Weighted clusters for the spin-1/2 Heisenberg model in a field on the Cairo pentagonal lattice, J = (1, 1), h = 1.5

Spins 1/2 sit on the infinite Cairo pentagonal lattice (the dual of the tiling 3².4.3.4). Its 2D cell has six sites (A1, A2, B1 to B4), and B2(0,−1) is B2 shifted by (0,−1) cells. Each cell's ten bonds form two symmetry classes:
class 1, J₁ = 1: A1–B1, A1–B2(0,−1), A1–B3, A1–B4, A2–B1(1,0), A2–B2, A2–B3, A2–B4(1,1) (making a connected net)
class 2, J₂ = 1: B1–B2, B3–B4(1,0) (making dimers)
H = Σ J Sᵢ·Sⱼ − h Σ Sᶻᵢ counts each bond once, with h = 1.5 and ħ = 1. Bound the ground-state energy per site, e.

Bounds are rounded outwards (lower ones down, upper ones up), and the levels in the term-by-term sum down. Unless stated otherwise, gaps and percentages come from the printed numbers.

Let c₁, c₂ be the means of ⟨S·S⟩ over each class and m(A), m(B) those of ⟨Sᶻ⟩ over each letter's sites. Then e = (4/3)c₁ + (1/3)c₂ − 0.5 m(A) − m(B). Let each bond take the field 0.375 |J| from an A site and 0.5 |J| from a B site. One bond splits by its total Sᶻ, with levels −0.25 ± √(0.5² + 0.0625²), −0.1875, 0.6875 in class 1; −0.75, 0.25, −0.25, 0.75 in class 2. Term by term, e ≥ −(4/3) × 0.7539 − (1/3) × 0.75 = −1.2552.

Any state bounds e from above. These repeat a unit along the given cell vectors, perhaps with commuting or disjoint gates on top, so that interval arithmetic can evaluate them on the infinite lattice.
optimized unit | repeated by | e ≤
six unentangled spins | (1,0) (0,1) | −0.5208
six spins with 10 commuting gates exp(−iθSᶻSᶻ), one a bond, in local axes | (1,0) (0,1) | −0.6452
one 16-site and one 2-site cluster | (1,1) (1,−2) | −0.6281
one 12-site cluster joined by three 4-site gates | (1,1) (1,−1) | −0.6684

For Anderson's cluster bound, spread one cell's total couplings, 8 for c₁, 2 for c₂, −3 for m(A) and −6 for m(B), over the matching terms in a cluster, to make an operator W. Averaged over its symmetry copies, ⟨W⟩ = 6e in the ground state, so e ≥ λ/6 for its lowest eigenvalue λ. The weights can be tuned, and other terms added with weights that cancel over equivalent places, since neither changes that average. These are six of 50 clusters tried with tuned weights, each the best trade-off of bound and simplicity in its size range, except V, picked as a weaker contrast:
I, B1 with two of its three neighbours and two further sites: B1, A1, A2(−1,0), B4, B3(−1,0)
II, A1 with its four neighbours and two further sites: A1, B1, B2(0,−1), B3, B4, B1(0,−1), A2(−1,−1)
III, A1 with its four neighbours and four further sites: A1, B1, B2(0,−1), B3, B4, B1(0,−1), A2(−1,−1), B2, A2
IV, B1 with its three neighbours and eight further sites: B1, B2, A1, A2(−1,0), B3, B4(0,1), A2, A1(0,1), B4, B3(−1,0), B2(−1,0), B2(0,−1)
V, a class-2 bond with its four neighbours and six further sites: B1, B2, A1, A2, A1(0,1), A2(−1,0), B3, B4(0,1), B4, B3(−1,0), B3(0,1), B4(1,1)
VI, B1 with its three neighbours and ten further sites: B1, B2, A1, A2(−1,0), B3, B4(0,1), A2, A1(0,1), B4, B3(−1,0), B2(−1,0), B2(0,−1), A1(−1,0), A2(−1,−1)

The table has certified lower bounds on e, with the number of free weights in brackets. The gap is from a row's best bound to the best trial state's energy, relative to that energy's magnitude, 0.6684.
cluster | sites | bonds by class | equal weights | tuned weights | added pair terms | added three-site terms | gap | seconds
I | 5 | 4+1 | −0.8147 | −0.7824 (2) | −0.7814 (4) | none free | 17% | 0.2
II | 7 | 6+1 | −0.8662 | −0.7378 (10) | −0.7216 (32) | −0.7191 (79) | 7.6% | 1
III | 9 | 8+2 | −0.7965 | −0.7247 (6) | −0.7146 (20) | −0.7116 (49) | 6.5% | 2
IV | 12 | 12+2 | −0.7951 | −0.7012 (11) | −0.6874 (51) | not run | 2.8% | 4
V | 12 | 12+3 | −0.7411 | −0.7094 (5) | −0.7029 (17) | −0.6978 (40) | 4.4% | 7
VI | 14 | 14+2 | −0.8242 | −0.6968 (13) | −0.6840 (73) | not run | 2.3% | 41
On VI, tuned weights close 82% of the gap from −0.8242 and added pair terms 8.2%.

Number the sites of IV from 1 to 12. Each row's terms share its weight evenly.
for | terms | equal weight | mean in a ground state of that W | tuned weight
c₁ | 1–3, 1–4 | 4/3 | −0.192 | 2.868
c₁ | 2–7, 2–8 | 4/3 | −0.414 | 0.882
c₁ | 3–5, 4–6 | 4/3 | −0.378 | 1.578
c₁ | 3–9, 4–10 | 4/3 | −0.466 | 1.034
c₁ | 3–12, 4–11 | 4/3 | −0.308 | 0.688
c₁ | 5–7, 6–8 | 4/3 | 0.135 | 0.95
c₂ | 1–2 | 1 | −0.382 | 1.553
c₂ | 9–10 | 1 | 0.025 | 0.447
m(A) | 3, 4 | −1.5 | −0.204 | −2.167
m(A) | 7, 8 | −1.5 | 0.397 | −0.833
m(B) | 1 | −0.75 | 0.379 | −2.508
m(B) | 2 | −0.75 | −0.201 | −1.404
m(B) | 5, 6 | −1.5 | 0.415 | −1.265
m(B) | 9, 10 | −1.5 | 0.351 | −0.749
m(B) | 11, 12 | −1.5 | 0.452 | −0.074
Equal weights let c₁ be −0.466 on 3–9 but 0.135 on the equivalent 5–7. Tuning gives these two terms the weights 0.52 and 0.48, and both means become −0.324 in a mixture of the tuned W's lowest states. For total Sᶻ = 1, 2, 3, 4, 5, W's lowest levels are −4.2071, −4.2072, −4.2072, −4.0090, −3.4105, and no other sector goes below the least of them. With these rounded weights, interval Cholesky factorization proves W ≥ −4.2073, so e ≥ −0.7013. The table's −0.7012 comes from a separate certificate, with the weights tuned to seven decimals.

That optimum still tells apart operators that the lattice makes equivalent. Added terms equalize the sets (a), (b) and (c) in turn, each the best of up to four tried, using ten of the 40 further free weights.
set | added terms | mean just before its turn | weight
(a) | SˣSˣ + SʸSʸ on 1–7, 1–8 | 0.018 | −0.039
(a) | SˣSˣ + SʸSʸ on 2–3, 2–4 | 0.053 | 0.711
(a) | SˣSˣ + SʸSʸ on 3–10, 4–9 | −0.011 | −0.672
(b) | SˣSˣ + SʸSʸ on 1–5, 1–6 | 0.051 | 0.108
(b) | SˣSˣ + SʸSʸ on 1–9, 1–10 | 0.044 | −0.642
(b) | SˣSˣ + SʸSʸ on 2–5, 2–6 | 0.051 | −0.126
(b) | SˣSˣ + SʸSʸ on 5–12, 6–11 | 0.102 | 0.389
(b) | SˣSˣ + SʸSʸ on 9–12, 10–11 | 0.099 | 0.271
(c) | Sᶻ₁Sᶻ₅, Sᶻ₁Sᶻ₆ | 0.113 | 0.065
(c) | Sᶻ₁Sᶻ₉, Sᶻ₁Sᶻ₁₀ | 0.112 | −0.034
(c) | Sᶻ₂Sᶻ₅, Sᶻ₂Sᶻ₆ | 0.101 | −0.486
(c) | Sᶻ₆Sᶻ₁₁, Sᶻ₅Sᶻ₁₂ | 0.130 | 0.235
(c) | Sᶻ₁₀Sᶻ₁₁, Sᶻ₉Sᶻ₁₂ | 0.142 | 0.22
The 15 earlier weights are now 3.788, 0.478, 1.46, 0.793, 0.831, 0.65, 1.893, 0.107, −2.471, −0.529, −3.59, −1.19, −0.906, −0.182, −0.132. With this rounding, W ≥ −4.1469, so e ≥ −0.6912, a gain of 0.0101. With unrounded weights, the three steps bring 43.5%, 43.1% and 13.4% of the gain. The table's −0.6874 comes from a separate certificate, with all 51 free weights tuned to seven decimals.

The best lower bound is the table's entry for VI with added pair terms, whose certificate isn't printed. So −0.6840 ≤ e ≤ −0.6684, which is 0.1476 to 0.1632 below the unentangled state's −0.5208. Diagonalizing 12 sites with periods (1,1) (1,−1) gives an uncertified −0.6838.
uncertified mean | optimum of cluster VI | best trial state | difference × coefficient in e
c₁ | −0.3249 | −0.3495 | −0.0328
c₂ | 0.0659 | 0.1429 | 0.0257
m(A) | −0.1436 | −0.2859 | 0.0712
m(B) | 0.3444 | 0.3930 | −0.0486
The last column adds up to 0.0155, which differs from cluster VI's gap of 0.0156 owing to rounding.

Retuning cluster IV, without added terms, at other values of h gives these bounds, beside its uncertified means:
h | e ≥ | c₁ | c₂ | m(A) | m(B)
0 | −0.5552 | −0.31 | −0.44 | 0.00 | 0.00
0.5 | −0.5724 | −0.31 | −0.37 | 0.01 | 0.10
1 | −0.6235 | −0.32 | −0.20 | −0.05 | 0.21
2 | −0.8008 | −0.27 | 0.02 | 0.01 | 0.33
2.5 | −0.9238 | −0.17 | 0.07 | 0.12 | 0.37
3.5 | −1.3334 | 0.25 | 0.25 | 0.50 | 0.50
Used as a trial state at another h, the original ground state has energy e + (−(1/3)m(A) − (2/3)m(B))(h − 1.5), which can't be below that row's bound. Since e ≤ −0.6684, h = 2.5 gives (1/3)m(A) + (2/3)m(B) ≤ (−0.9238 + 0.6684)/(−1) ≤ 0.256 and h = 0.5 gives (1/3)m(A) + (2/3)m(B) ≥ (−0.5724 + 0.6684)/1 ≥ 0.096.